Raising a lower bound one three-body moment at a time: 4 electrons in 4 orbitals of [H₂B···H···SiH₃]⁺ with H1 1.39 Å from B and 1.69 Å from Si

The reacting complex [H₂B···H···SiH₃]⁺, with H1 1.39 Å from B and 1.69 Å from Si, in a straight line. Bond lengths in Å: B–H4 1.16. We keep 4 electrons in 4 localized RHF/6-31G* orbitals, and freeze the other 20. Filled in the mean field: 1 = σ(B–H1–Si), 2 = σ(B–H4). Empty: 3 = σ*(H1–B), 4 = σ*(B–H4).

Let a_p and b_p remove an up and a down electron from orbital p, and E_pq = a_p†a_q + b_p†b_q. Then H = Σ h_pq E_pq + ½ Σ (pq|rs) (E_pq E_rs − δ_qr E_ps) is defined by these rounded integrals, with h_pq = h_qp and (pq|rs) = (qp|rs) = (rs|pq). Any others are set to zero. That can drop small repulsion integrals, apart from their mean field, which we add to h. With that and the rounding, this H is only a model of the active space. Energies are in millihartree.
h11 = −2017, h22 = −2045, h33 = −1454, h44 = −1212, h12 = −76, h13 = 30, h14 = −31, h23 = 52, h24 = −53, h34 = 90
(11|11) = 581, (11|22) = 286, (11|33) = 494, (11|44) = 294, (22|22) = 650, (22|33) = 394, (22|44) = 601, (33|33) = 538, (33|44) = 395, (44|44) = 607
(12|12) = 6, (13|13) = 112, (14|14) = 10, (23|23) = 28, (24|24) = 141, (34|34) = 26
(11|12) = 9, (11|13) = 87, (11|14) = −12, (11|23) = −34, (11|24) = 51, (11|34) = −24, (22|12) = 6, (22|13) = −64, (22|14) = 27, (22|23) = 7, (22|24) = −44, (22|34) = −8, (33|12) = 13, (33|13) = −4, (33|14) = −3, (33|23) = −19, (33|24) = 75, (33|34) = −8, (44|12) = 4, (44|13) = −63, (44|14) = 23, (44|23) = 6, (44|24) = −69, (44|34) = −4
(12|13) = −9, (12|14) = 6, (12|23) = −11, (12|24) = 12, (12|34) = −9, (13|14) = −12, (13|23) = −2, (13|24) = −18, (13|34) = −8, (14|23) = −8, (14|24) = −5, (14|34) = −11, (23|24) = −10, (23|34) = 22, (24|34) = 2

E₀ is the lowest energy of this finite-basis H for N↑ = 2 up and N↓ = 2 down electrons. Write u_p = a_p†a_p and d_p = b_p†b_p for the occupations. ⟨H⟩ is linear in the moments, the expectation values of normal-ordered products, which make up the reduced density matrices (RDMs). As H is real, we can take the state to be real, so that a product and its adjoint have the same moment. We also average every state over exchanging up and down, so that ⟨d1⟩ = ⟨u1⟩ and so on. Minimizing ⟨H⟩ over all values of the moments that meet a chosen set of necessary conditions is a semidefinite program, and gives a lower bound (the variational 2-RDM method, or bootstrap).

The N-representability conditions that we impose are:
- Sum rules: ⟨(N↑ − 2)X⟩ = ⟨(N↓ − 2)X⟩ = 0, where X is 1, a_p†a_q or b_p†b_q.
- Products of occupations have the moments of some probability distribution over determinants. Any other moment has the box bounds ±0.5.
- The square O†O has ⟨O†O⟩ ≥ 0 for every real combination O of the operators in a chosen basis, so that their moment matrix ⟨A†B⟩ is positive semidefinite. It has a block for each way of changing N↑ and N↓, up to exchanging them: a†a (with b†b and 1), a†b, aa, ba, a†a†, a†b†, a and a†. Complete blocks give the P (pair), Q (hole pair) and G (particle–hole) conditions.

This H is small enough to diagonalize, so we do that first. To make a trial state, we take the main kets of the exact lowest state, and optimize and round their amplitudes. This trial state, which we don't normalize, gives an upper bound. In its kets, pq creates the singlet pair a_p†b_q† + a_q†b_p†, and pp creates a_p†b_p†.
ψ = 500|11 22⟩ − 43|11 44⟩ − 39|22 33⟩ − 8|11 33⟩ + 5|11 34⟩ − 5|13 22⟩ + 4|22 34⟩ − 3|12 34⟩ + 3|33 44⟩ − 2|12 33⟩ − 2|12 44⟩ + 2|13 24⟩ − 2|22 44⟩
Its energy is U ≈ −5783.176, and its correlation energy, counted from its first ket, is 22. The orbitals hold 1.99, 1.98, 0.01 and 0.02 electrons. By the gap we mean U minus the lower bound, and by a gain or loss a rise or fall of the lower bound.

Let T be a product that moves one or two electrons, and let Π project on a pattern of occupations of some spin orbitals that T leaves alone, its spectators. The Cauchy–Schwarz inequality gives |⟨ΠT⟩| ≤ √(⟨ΠT†T⟩⟨ΠTT†⟩), which is the condition from a 2×2 moment matrix. For T = a1†a2, say, T†T = u2(1 − u1) and TT† = u1(1 − u2). So the right side has the probabilities of the determinants that ΠT acts on and leads to, and our distribution gives both. With one spectator for a T that moves two electrons, or two for a T that moves one, the left sides for all the patterns share a single new three-body moment z: the average of T times the spectators' occupations. Each confines z to an interval, and if the intervals don't meet, the minimizer is ruled out.

We start with these operators in the basis:
Complete blocks: aa, ba, a†a†, a†b†
The bound is then −5793.17.

At each step we add one three-body moment with its inequalities. A candidate's conflict is the highest lower end of its intervals minus the lowest upper end, which is never positive in a true state. We work it out for every new moment whose patterns can all occur. Where it is positive, we shortlist the moments with the largest conflicts, the best by a cheap score that uses ψ, and a few at random. We try each candidate by solving again, and keep the best. Those that we show or work through are picked afterwards: the winner, and a random sample of the others. Choices are made before rounding, and ties or very near ties are broken arbitrarily. Gains, losses and computed bounds follow from the rounded gaps, so a very small gain or loss shows as zero. Moments, matrix entries, weights and other diagnostics are each rounded from unrounded values, so they can disagree in the last digits, or show as zero when small. Numbers are computed in floating point unless they are called proved. Proved bounds are rounded outwards, and the windows between them come from the printed numbers, as do percentages. By the minimizer we mean the optimal moments, taken near their analytic centre if they aren't unique.

Step 1. The gap is 9.99. We try 14 candidates, and show 9.
The off-diagonal moments that lower the minimizer's energy most, relative to ψ, are ⟨a1†b2†b4a3⟩ = 0.10 (0.01 in ψ; coefficient −72 in ⟨H⟩, counting every term with this moment), ⟨a1†b1†b3a3⟩ = −0.098 (−0.077 in ψ; coefficient 224 in ⟨H⟩), ⟨a1†a2†a4a3⟩ = 0.10 (0.00 in ψ; coefficient −40 in ⟨H⟩) and ⟨a2†b2†b4a4⟩ = −0.098 (−0.085 in ψ; coefficient 282 in ⟨H⟩).
The minimizer's likeliest determinants, leaving out mirror images, have these probabilities (and in ψ): u1u2d1d2 0.99 (0.99), u3u4d3d4 0.010 (0.0000).
(a) Take T = a1†b2†b4a3 and z = ⟨u4T⟩. The minimizer has ⟨T⟩ = 0.098 (0.01 in ψ; coefficient −72 in ⟨H⟩).
For u4 = 1, |z| ≤ √(0.010 × 0) = 0.000.
For u4 = 0, |⟨T⟩ − z| ≤ √(0 × 0.99) = 0.000, so 0.098 ≤ z ≤ 0.098.
The conflict is 0.098, and adding z gains 3.38.
(b) Take T = a2†b2†b4a4 and z = ⟨u1T⟩. The minimizer has ⟨T⟩ = −0.098 (−0.085 in ψ; coefficient 282 in ⟨H⟩).
For u1 = 1, |z| ≤ √(0.000067 × 0.99) = 0.008.
For u1 = 0, |⟨T⟩ − z| ≤ √(0.010 × 0.00027) = 0.002, so −0.100 ≤ z ≤ −0.096.
The conflict is 0.088, and adding z gains 5.87.
Other candidates:
T | spectators | conflict | gain
a1†a3 | u2, d1 | 0.0024 | 0.26
a1†a2†a4a3 | d1 | 0.092 | 2.97
a1†a2†a4a3 | d3 | 0.092 | 2.97
a1†a2†a4a3 | d4 | 0.10 | 3.16
a1†b1†b3a3 | u2 | 0.089 | 5.30
a1†b1†b3a3 | u4 | 0.089 | 5.30
a1†b2†b4a3 | u2 | 0.10 | 3.38
We keep T = a2†b2†b4a4 with spectator u1.

Step 2. The gap is 4.12. We try 15 candidates, and show 7.
(a) Take T = a1†a2†a4a3 and z = ⟨d3T⟩. The minimizer has ⟨T⟩ = 0.046 (0.00 in ψ; coefficient −40 in ⟨H⟩).
For d3 = 1, |z| ≤ √(0.0021 × 0.00012) = 0.001.
For d3 = 0, |⟨T⟩ − z| ≤ √(0.00012 × 0.98) = 0.011, so 0.035 ≤ z ≤ 0.057.
The conflict is 0.034, and adding z gains 0.79.
(b) Take T = a1†a2†a4a3 and z = ⟨d4T⟩. The minimizer has ⟨T⟩ = 0.046 (0.00 in ψ; coefficient −40 in ⟨H⟩).
For d4 = 1, |z| ≤ √(0.0021 × 0) = 0.000.
For d4 = 0, |⟨T⟩ − z| ≤ √(0.00014 × 0.98) = 0.012, so 0.034 ≤ z ≤ 0.058.
The conflict is 0.034, and adding z gains 0.71.
Other candidates:
T | spectators | conflict | gain
a1†a2†a4a3 | d1 | 0.035 | 0.76
a1†a2†a4a3 | d2 | 0.034 | 0.73
a2†b2†b4a3 | u4 | 0.017 | 0.11
a1†b4†b3a2 | u3 | 0.0053 | 0.11
a1†b4†b3a4 | d2 | 0.00033 | 0.01
We keep T = a1†a2†a4a3 with spectator d3.

Step 3. The gap is 3.33. We try 15 candidates, and show 8.
(a) Take T = a1†b2†b4a3 and z = ⟨u2T⟩. The minimizer has ⟨T⟩ = 0.032 (0.010 in ψ; coefficient −72 in ⟨H⟩).
For u2 = 1, |z| ≤ √(0.00013 × 0.98) = 0.011.
For u2 = 0, |⟨T⟩ − z| ≤ √(0.0014 × 0) = 0.000, so 0.032 ≤ z ≤ 0.032.
The conflict is 0.021, and adding z gains 0.44.
(b) Take T = a2†b2†b3a3 and z = ⟨u4T⟩. The minimizer has ⟨T⟩ = −0.023 (−0.016 in ψ; coefficient 56 in ⟨H⟩).
For u4 = 1, |z| ≤ √(0.00071 × 0) = 0.000.
For u4 = 0, |⟨T⟩ − z| ≤ √(0 × 0.98) = 0.000, so −0.023 ≤ z ≤ −0.023.
The conflict is 0.023, and adding z gains 0.20.
Other candidates:
T | spectators | conflict | gain
a1†a3 | u2, d1 | 0.011 | 0.18
a1†a3 | u4, d2 | 0.0023 | 0.07
a1†a3 | d1, d4 | 0.012 | 0.14
a1†a3 | d2, d3 | 0.013 | 0.12
a1†b2†b4a3 | u4 | 0.021 | 0.44
a2†b2†b3a3 | u1 | 0.023 | 0.20
We keep T = a1†b2†b4a3 with spectator u2.

Step 4. The gap is 2.887. We try 14 candidates, and show 7.
The minimizer's likeliest determinants, leaving out mirror images, have these probabilities (and in ψ): u1u2d1d2 0.98 (0.99), u1u4d1d4 0.0068 (0.0073), u2u3d2d3 0.0060 (0.0060), u1u4d3d4 0.0007 (0.0000), u2u3d3d4 0.0006 (0.0000).
(a) Take T = a1†b2†b3a4 and z = ⟨d1T⟩. The minimizer has ⟨T⟩ = 0.024 (0.006 in ψ; coefficient −32 in ⟨H⟩).
For d1 = 1, |z| ≤ √(0 × 0.98) = 0.000.
For d1 = 0, |⟨T⟩ − z| ≤ √(0.00016 × 0) = 0.000, so 0.024 ≤ z ≤ 0.024.
The conflict is 0.024, and adding z gains 0.318.
(b) Take T = a1†b4†b3a4 and z = ⟨d2T⟩. The minimizer has ⟨T⟩ = 0.00032 (0.00000 in ψ; coefficient −44 in ⟨H⟩).
For d2 = 1, |z| ≤ √(0.00064 × 0) = 0.00000.
For d2 = 0, |⟨T⟩ − z| ≤ √(0 × 0) = 0.00000, so 0.00032 ≤ z ≤ 0.00032.
The conflict is 0.00032, and adding z gains 0.007.
Other candidates:
T | spectators | conflict | gain
a1†a3 | u2, d3 | 0.018 | 0.157
a1†a3 | d2, d3 | 0.020 | 0.131
a1†b2†b3a3 | d4 | 0.0038 | 0.006
a1†b2†b3a4 | u2 | 0.024 | 0.241
a1†b2†b3a4 | u3 | 0.024 | 0.241
We keep T = a1†b2†b3a4 with spectator d1.

Step 5. The gap is 2.569. We try 15 candidates, and show 7.
Take T = a1†a3 and z = ⟨u2d1T⟩. The minimizer has ⟨T⟩ = −0.0178 (−0.009 in ψ; coefficient 120 in ⟨H⟩), ⟨d1T⟩ = −0.0195 (−0.010 in ψ; coefficient 348 in ⟨H⟩) and ⟨u2T⟩ = −0.0153 (−0.009 in ψ; coefficient −212 in ⟨H⟩).
For u2 = 1 and d1 = 1, |z| ≤ √(0.0000018 × 0.98) = 0.0013.
For u2 = 1 and d1 = 0, |⟨u2T⟩ − z| ≤ √(0.0065 × 0.00000067) = 0.0001, so −0.0154 ≤ z ≤ −0.0152.
For u2 = 0 and d1 = 1, |⟨d1T⟩ − z| ≤ √(0.00071 × 0.0069) = 0.0022, so −0.0217 ≤ z ≤ −0.0173.
For u2 = 0 and d1 = 0, |⟨T⟩ − ⟨d1T⟩ − ⟨u2T⟩ + z| ≤ √(0.00069 × 0.00059) = 0.0006, so −0.0176 ≤ z ≤ −0.0164.
The conflict is 0.0160, and adding z gains 0.153.
Other candidates:
T | spectators | conflict | gain
a1†a3 | u2, d3 | 0.016 | 0.140
a1†a3 | d2, d3 | 0.017 | 0.085
a1†a3 | d3, d4 | 0.017 | 0.146
a1†a4 | u2, d1 | 0.0055 | 0.011
a1†b1†b4a3 | d2 | 0.012 | 0.041
a1†b3†b2a3 | u2 | 0.00038 | 0.007
We keep T = a1†a3 with spectators u2 and d1.

Step 6. The gap is 2.416. We try 15 candidates, and show 7.
(a) Take T = a1†a2 and z = ⟨d1d3T⟩. The minimizer has ⟨T⟩ = 0.00127 (0.0004 in ψ; coefficient −304 in ⟨H⟩), ⟨d1T⟩ = 0.00102 (0.0002 in ψ; coefficient 36 in ⟨H⟩) and ⟨d3T⟩ = −0.00074 (0.0002 in ψ; coefficient 52 in ⟨H⟩).
For d1 = 1 and d3 = 1, |z| ≤ √(0 × 0) = 0.00000.
For d1 = 1 and d3 = 0, |⟨d1T⟩ − z| ≤ √(0.000109 × 0.00701) = 0.00087, so 0.00015 ≤ z ≤ 0.00189.
For d1 = 0 and d3 = 1, |⟨d3T⟩ − z| ≤ √(0.00639 × 0.000699) = 0.00211, so −0.00285 ≤ z ≤ 0.00137.
For d1 = 0 and d3 = 0, |⟨T⟩ − ⟨d1T⟩ − ⟨d3T⟩ + z| ≤ √(0.000080 × 0) = 0.00000, so −0.00099 ≤ z ≤ −0.00099.
The conflict is 0.00114, and adding z gains 0.072.
(b) Take T = a2†b3†b4a3 and z = ⟨d2T⟩. The minimizer has ⟨T⟩ = 0.00106 (−0.0001 in ψ; coefficient 88 in ⟨H⟩).
For d2 = 1, |z| ≤ √(0 × 0.000091) = 0.00000.
For d2 = 0, |⟨T⟩ − z| ≤ √(0.00055 × 0) = 0.00000, so 0.00106 ≤ z ≤ 0.00106.
The conflict is 0.00106, and adding z gains 0.039.
Other candidates:
T | spectators | conflict | gain
a1†a4 | u2, d1 | 0.0048 | 0.008
a1†a4 | d1, d2 | 0.0048 | 0.012
a1†b2†b3a4 | u2 | 0.012 | 0.027
a1†b2†b3a4 | u3 | 0.012 | 0.027
a2†b2†b3a3 | u1 | 0.0076 | 0.058
We keep T = a1†a2 with spectators d1 and d3.

Step 7. The gap is 2.344. We try 16 candidates, and show 8.
Off the diagonal, the energy is lowered most by ⟨d1a1†a3⟩ = −0.014 (−0.010 in ψ; coefficient 348 in ⟨H⟩), ⟨a1†b2†b4a3⟩ = 0.026 (0.010 in ψ; coefficient −72 in ⟨H⟩), ⟨a1†b1†b3a3⟩ = −0.082 (−0.077 in ψ; coefficient 224 in ⟨H⟩) and ⟨a2†b2†b4a4⟩ = −0.0877 (−0.0852 in ψ; coefficient 282 in ⟨H⟩).
The minimizer's likeliest determinants, leaving out mirror images, have these probabilities (and in ψ): u1u2d1d2 0.98 (0.99), u1u4d1d4 0.0072 (0.0073), u2u3d2d3 0.0056 (0.0060), u2u3d3d4 0.0006 (0.0000), u1u4d3d4 0.0004 (0.0000).
(a) Take T = a1†a4 and z = ⟨u2d4T⟩. The minimizer has ⟨T⟩ = 0.0048 (0.000 in ψ; coefficient −124 in ⟨H⟩), ⟨u2T⟩ = 0.0048 (0.000 in ψ; coefficient 60 in ⟨H⟩) and ⟨d4T⟩ = 0.0000 (0.000000 in ψ; coefficient 92 in ⟨H⟩).
For u2 = 1 and d4 = 1, |z| ≤ √(0.000072 × 0) = 0.0000.
For u2 = 1 and d4 = 0, |⟨u2T⟩ − z| ≤ √(0.00000013 × 0.98) = 0.0004, so 0.0044 ≤ z ≤ 0.0052.
For u2 = 0 and d4 = 1, |⟨d4T⟩ − z| ≤ √(0.00051 × 0.00016) = 0.0003, so −0.0003 ≤ z ≤ 0.0003.
For u2 = 0 and d4 = 0, |⟨T⟩ − ⟨u2T⟩ − ⟨d4T⟩ + z| ≤ √(0.00080 × 0.0000000064) = 0.0000, so 0.0000 ≤ z ≤ 0.0000.
The conflict is 0.0044, and adding z gains 0.006.
(b) Take T = a2†b2†b3a3 and z = ⟨u1T⟩. The minimizer has ⟨T⟩ = −0.0187 (−0.0158 in ψ; coefficient 56 in ⟨H⟩).
For u1 = 1, |z| ≤ √(0.000156 × 0.984) = 0.0124.
For u1 = 0, |⟨T⟩ − z| ≤ √(0.00024 × 0.00000047) = 0.0000, so −0.0187 ≤ z ≤ −0.0187.
The conflict is 0.0063, and adding z gains 0.034.
Other candidates:
T | spectators | conflict | gain
a1†a4 | u3, d2 | 0.0042 | 0.001
a1†a4 | d1, d2 | 0.0050 | 0.009
a1†a4 | d3, d4 | 0.0050 | 0.009
a1†b2†b4a3 | d1 | 0.0062 | 0.013
a2†b2†b3a3 | u4 | 0.0063 | 0.034
a1†b4†b3a2 | d1 | 0.0061 | 0.111
We keep T = a1†b4†b3a2 with spectator d1.

Step 8. The gap is 2.233. We try 15 candidates, and show 9.
(a) Take T = a1†b2†b4a4 and z = ⟨u2T⟩. The minimizer has ⟨T⟩ = 0.0116 (0.004 in ψ; coefficient −20 in ⟨H⟩).
For u2 = 1, |z| ≤ √(0 × 0.98) = 0.0000.
For u2 = 0, |⟨T⟩ − z| ≤ √(0.00053 × 0) = 0.0000, so 0.0116 ≤ z ≤ 0.0116.
The conflict is 0.0116, and adding z gains 0.029.
(b) Take T = a2†b2†b3a3 and z = ⟨u1T⟩. The minimizer has ⟨T⟩ = −0.0188 (−0.0158 in ψ; coefficient 56 in ⟨H⟩).
For u1 = 1, |z| ≤ √(0.000130 × 0.984) = 0.0113.
For u1 = 0, |⟨T⟩ − z| ≤ √(0.00022 × 0.000057) = 0.0001, so −0.0189 ≤ z ≤ −0.0187.
The conflict is 0.0074, and adding z gains 0.035.
Other candidates:
T | spectators | conflict | gain
a1†a4 | d1, d2 | 0.0047 | 0.009
a2†a4 | u1, d2 | 0.00045 | 0.006
a3†a4 | u1, d3 | 0.00031 | 0.006
a1†b1†b4a3 | d3 | 0.011 | 0.017
a1†b2†b3a4 | u3 | 0.0076 | 0.019
a1†b2†b4a3 | d1 | 0.0041 | 0.011
a1†b2†b4a3 | d3 | 0.0041 | 0.011
We keep T = a2†b2†b3a3 with spectator u1.

Step 9. The gap is 2.198. We try 17 candidates, and show 9.
Off the diagonal, the energy is lowered most by ⟨d1a1†a3⟩ = −0.014 (−0.010 in ψ; coefficient 348 in ⟨H⟩), ⟨a1†b2†b4a3⟩ = 0.026 (0.010 in ψ; coefficient −72 in ⟨H⟩), ⟨a1†b1†b3a3⟩ = −0.082 (−0.077 in ψ; coefficient 224 in ⟨H⟩) and ⟨a1†a2†a4a3⟩ = 0.021 (0.004 in ψ; coefficient −40 in ⟨H⟩).
(a) Take T = a1†a4 and z = ⟨u3d3T⟩. The minimizer has ⟨T⟩ = 0.0049 (0.000 in ψ; coefficient −124 in ⟨H⟩), ⟨u3T⟩ = 0.0001 (0.00000 in ψ; coefficient 20 in ⟨H⟩) and ⟨d3T⟩ = −0.0003 (−0.00008 in ψ; coefficient −12 in ⟨H⟩).
For u3 = 1 and d3 = 1, |z| ≤ √(0.00078 × 0.00031) = 0.0005.
For u3 = 1 and d3 = 0, |⟨u3T⟩ − z| ≤ √(0.00043 × 0.000016) = 0.0001, so 0.0000 ≤ z ≤ 0.0002.
For u3 = 0 and d3 = 1, |⟨d3T⟩ − z| ≤ √(0.00010 × 0.00013) = 0.0001, so −0.0004 ≤ z ≤ −0.0002.
For u3 = 0 and d3 = 0, |⟨T⟩ − ⟨u3T⟩ − ⟨d3T⟩ + z| ≤ √(0.0000017 × 0.98) = 0.0013, so −0.0064 ≤ z ≤ −0.0038.
The conflict is 0.0038, and adding z gains 0.004.
(b) Take T = a3†a4 and z = ⟨u2d2T⟩. The minimizer has ⟨T⟩ = −0.00195 (−0.0015 in ψ; coefficient 360 in ⟨H⟩), ⟨u2T⟩ = −0.00075 (−0.00058 in ψ; coefficient 8 in ⟨H⟩) and ⟨d2T⟩ = −0.00185 (−0.0006 in ψ; coefficient −32 in ⟨H⟩).
For u2 = 1 and d2 = 1, |z| ≤ √(0.0000017 × 0.0056) = 0.00010.
For u2 = 1 and d2 = 0, |⟨u2T⟩ − z| ≤ √(0.000104 × 0.00070) = 0.00027, so −0.00102 ≤ z ≤ −0.00048.
For u2 = 0 and d2 = 1, |⟨d2T⟩ − z| ≤ √(0.000020 × 0.000016) = 0.00002, so −0.00187 ≤ z ≤ −0.00183.
For u2 = 0 and d2 = 0, |⟨T⟩ − ⟨u2T⟩ − ⟨d2T⟩ + z| ≤ √(0.00752 × 0.000312) = 0.00153, so −0.00218 ≤ z ≤ 0.00088.
The conflict is 0.00173, and adding z gains 0.070.
Other candidates:
T | spectators | conflict | gain
a1†a2 | d1, d2 | 0.00058 | 0.011
a1†a4 | u2, d3 | 0.0038 | 0.004
a1†a4 | d3, d4 | 0.0052 | 0.011
a1†a4†a3a2 | d1 | 0.0040 | 0.137
a1†a4†a3a2 | d2 | 0.0039 | 0.114
a1†b2†b1a4 | d4 | 0.00025 | 0.000
a1†b4†b1a4 | u3 | 0.0016 | 0.004
We keep T = a1†a4†a3a2 with spectator d1.

Step 10. The gap is 2.061. We try 15 candidates, and show 10.
The minimizer's likeliest determinants, leaving out mirror images, have these probabilities (and in ψ): u1u2d1d2 0.98 (0.99), u1u4d1d4 0.0071 (0.0073), u2u3d2d3 0.0053 (0.0060), u2u3d3d4 0.0007 (0.0000), u1u4d3d4 0.0003 (0.0000), u1u3d1d3 0.0002 (0.0003).
(a) Take T = a3†a4 and z = ⟨u1d2T⟩. The minimizer has ⟨T⟩ = −0.00226 (−0.0015 in ψ; coefficient 360 in ⟨H⟩), ⟨u1T⟩ = −0.00151 (−0.0009 in ψ; coefficient −48 in ⟨H⟩) and ⟨d2T⟩ = −0.00206 (−0.0006 in ψ; coefficient −32 in ⟨H⟩).
For u1 = 1 and d2 = 1, |z| ≤ √(0.000092 × 0.000014) = 0.00004.
For u1 = 1 and d2 = 0, |⟨u1T⟩ − z| ≤ √(0.00739 × 0.000302) = 0.00149, so −0.00300 ≤ z ≤ −0.00002.
For u1 = 0 and d2 = 1, |⟨d2T⟩ − z| ≤ √(0.0000014 × 0.0054) = 0.00009, so −0.00215 ≤ z ≤ −0.00197.
For u1 = 0 and d2 = 0, |⟨T⟩ − ⟨u1T⟩ − ⟨d2T⟩ + z| ≤ √(0.000117 × 0.00077) = 0.00030, so −0.00161 ≤ z ≤ −0.00101.
The conflict is 0.00193, and adding z gains 0.082.
(b) Take T = a1†b2†b4a3 and z = ⟨d1T⟩. The minimizer has ⟨T⟩ = 0.0277 (0.010 in ψ; coefficient −72 in ⟨H⟩).
For d1 = 1, |z| ≤ √(0.000419 × 0.985) = 0.0203.
For d1 = 0, |⟨T⟩ − z| ≤ √(0.00070 × 0.00017) = 0.0003, so 0.0274 ≤ z ≤ 0.0280.
The conflict is 0.0071, and adding z gains 0.039.
Other candidates:
T | spectators | conflict | gain
a1†a3 | u4, d4 | 0.00044 | 0.004
a1†a3 | d1, d2 | 0.0048 | 0.017
a1†a3 | d3, d4 | 0.0048 | 0.017
a1†a4 | u2, d2 | 0.0044 | 0.003
a1†a4 | u3, d3 | 0.0043 | 0.002
a1†a4 | d1, d2 | 0.0056 | 0.014
a1†b2†b4a3 | d3 | 0.0071 | 0.039
a1†b3†b2a2 | d4 | 0.00020 | 0.012
We keep T = a3†a4 with spectators u1 and d2.

Step 11. The gap is 1.979. We try 15 candidates, and show 8.
Off the diagonal, the energy is lowered most by ⟨d1a1†a3⟩ = −0.014 (−0.010 in ψ; coefficient 348 in ⟨H⟩), ⟨a1†b2†b4a3⟩ = 0.026 (0.010 in ψ; coefficient −72 in ⟨H⟩), ⟨a1†b1†b3a3⟩ = −0.0807 (−0.0774 in ψ; coefficient 224 in ⟨H⟩) and ⟨a1†a4⟩ = 0.006 (0.000 in ψ; coefficient −124 in ⟨H⟩).
(a) Take T = a1†a4 and z = ⟨d1d2T⟩. The minimizer has ⟨T⟩ = 0.0058 (0.000 in ψ; coefficient −124 in ⟨H⟩), ⟨d1T⟩ = 0.0061 (0.000 in ψ; coefficient −48 in ⟨H⟩) and ⟨d2T⟩ = 0.0058 (0.000 in ψ; coefficient 108 in ⟨H⟩).
For d1 = 1 and d2 = 1, |z| ≤ √(0 × 0.98) = 0.0000.
For d1 = 1 and d2 = 0, |⟨d1T⟩ − z| ≤ √(0.00050 × 0.00021) = 0.0003, so 0.0058 ≤ z ≤ 0.0064.
For d1 = 0 and d2 = 1, |⟨d2T⟩ − z| ≤ √(0.00075 × 0.000087) = 0.0003, so 0.0055 ≤ z ≤ 0.0061.
For d1 = 0 and d2 = 0, |⟨T⟩ − ⟨d1T⟩ − ⟨d2T⟩ + z| ≤ √(0.000018 × 0.000085) = 0.0000, so 0.0061 ≤ z ≤ 0.0061.
The conflict is 0.0061, and adding z gains 0.015.
(b) Take T = a1†b2†b4a4 and z = ⟨u2T⟩. The minimizer has ⟨T⟩ = 0.0118 (0.004 in ψ; coefficient −20 in ⟨H⟩).
For u2 = 1, |z| ≤ √(0 × 0.98) = 0.0000.
For u2 = 0, |⟨T⟩ − z| ≤ √(0.00042 × 0) = 0.0000, so 0.0118 ≤ z ≤ 0.0118.
The conflict is 0.0118, and adding z gains 0.040.
Other candidates:
T | spectators | conflict | gain
a1†a3 | d1, d2 | 0.0043 | 0.019
a1†a3 | d2, d3 | 0.0041 | 0.006
a1†a3 | d3, d4 | 0.0043 | 0.019
a2†a4 | u3, d1 | 0.00065 | 0.012
a1†b1†b4a3 | d3 | 0.010 | 0.012
a1†b2†b3a4 | u2 | 0.0062 | 0.014
We keep T = a1†b2†b4a4 with spectator u2.

Step 12. The gap is 1.939. We try 14 candidates, and show 9.
(a) Take T = a1†a3 and z = ⟨d1d2T⟩. The minimizer has ⟨T⟩ = −0.0126 (−0.009 in ψ; coefficient 120 in ⟨H⟩), ⟨d1T⟩ = −0.0138 (−0.010 in ψ; coefficient 348 in ⟨H⟩) and ⟨d2T⟩ = −0.0118 (−0.0091 in ψ; coefficient −256 in ⟨H⟩).
For d1 = 1 and d2 = 1, |z| ≤ √(0.0000803 × 0.98) = 0.0089.
For d1 = 1 and d2 = 0, |⟨d1T⟩ − z| ≤ √(0.00048 × 0.0072) = 0.0019, so −0.0157 ≤ z ≤ −0.0119.
For d1 = 0 and d2 = 1, |⟨d2T⟩ − z| ≤ √(0.0061 × 0.00015) = 0.0010, so −0.0128 ≤ z ≤ −0.0108.
For d1 = 0 and d2 = 0, |⟨T⟩ − ⟨d1T⟩ − ⟨d2T⟩ + z| ≤ √(0.00063 × 0.00029) = 0.0004, so −0.0134 ≤ z ≤ −0.0126.
The conflict is 0.0037, and adding z gains 0.015.
(b) Take T = a1†a4 and z = ⟨u3d1T⟩. The minimizer has ⟨T⟩ = 0.0056 (0.000 in ψ; coefficient −124 in ⟨H⟩), ⟨d1T⟩ = 0.0059 (0.000 in ψ; coefficient −48 in ⟨H⟩) and ⟨u3T⟩ = −0.0001 (0.00000 in ψ; coefficient 20 in ⟨H⟩).
For u3 = 1 and d1 = 1, |z| ≤ √(0.00041 × 0.00017) = 0.0003.
For u3 = 1 and d1 = 0, |⟨u3T⟩ − z| ≤ √(0.00072 × 0.00013) = 0.0003, so −0.0004 ≤ z ≤ 0.0002.
For u3 = 0 and d1 = 1, |⟨d1T⟩ − z| ≤ √(0.0000078 × 0.98) = 0.0028, so 0.0031 ≤ z ≤ 0.0087.
For u3 = 0 and d1 = 0, |⟨T⟩ − ⟨d1T⟩ − ⟨u3T⟩ + z| ≤ √(0.00015 × 0.000080) = 0.0001, so 0.0001 ≤ z ≤ 0.0003.
The conflict is 0.0029, and adding z gains 0.004.
Other candidates:
T | spectators | conflict | gain
a1†a3 | u2, d4 | 0.00029 | 0.003
a1†a3 | d3, d4 | 0.0036 | 0.015
a1†a4 | u3, d3 | 0.0051 | 0.002
a1†a4 | d3, d4 | 0.0057 | 0.011
a2†a4 | d1, d2 | 0.0024 | 0.002
a1†b2†b1a4 | d3 | 0.00072 | 0.004
a1†b2†b4a3 | d1 | 0.0073 | 0.047
We keep T = a1†b2†b4a3 with spectator d1.

With 12 three-body moments, the bound is −5785.068 and the gap is 1.892. We stop here to keep the program small. This is what each of the earlier moments is now worth:
T | spectators | gain when added | loss if removed now
a2†b2†b4a4 | u1 | 5.87 | 0.291
a1†a2†a4a3 | d3 | 0.79 | 0.397
a1†b2†b4a3 | u2 | 0.44 | 0.463
a1†b2†b3a4 | d1 | 0.318 | 0.265
a1†a3 | u2, d1 | 0.153 | 0.143
a1†a2 | d1, d3 | 0.072 | 0.005
a1†b4†b3a2 | d1 | 0.111 | 0.132
a2†b2†b3a3 | u1 | 0.035 | 0.042
a1†a4†a3a2 | d1 | 0.137 | 0.154
a3†a4 | u1, d2 | 0.082 | 0.100
a1†b2†b4a4 | u2 | 0.040 | 0.070
Adding all the 228 other such moments whose patterns can all occur would leave a gap of 1.272.
For comparison, complete P, Q and G conditions with our distribution over determinants but none of these inequalities would leave a gap of 0.637. Adding the T1 and T2 conditions as well, ⟨O†O + OO†⟩ ≥ 0 for every cubic O, would leave 0.051.

The sum-of-squares certificate for the conditions that we chose, rounded to rational numbers and verified in exact arithmetic, proves E₀ ≥ −5785.068.

With the trial state, we have proved −5785.068 ≤ E₀ ≤ −5783.175, a window of 1.893, or 8.6% of ψ's correlation energy. Our earlier diagonalization gave E₀ ≈ −5783.226, so the lower bound is off by 1.842 and the upper by 0.051.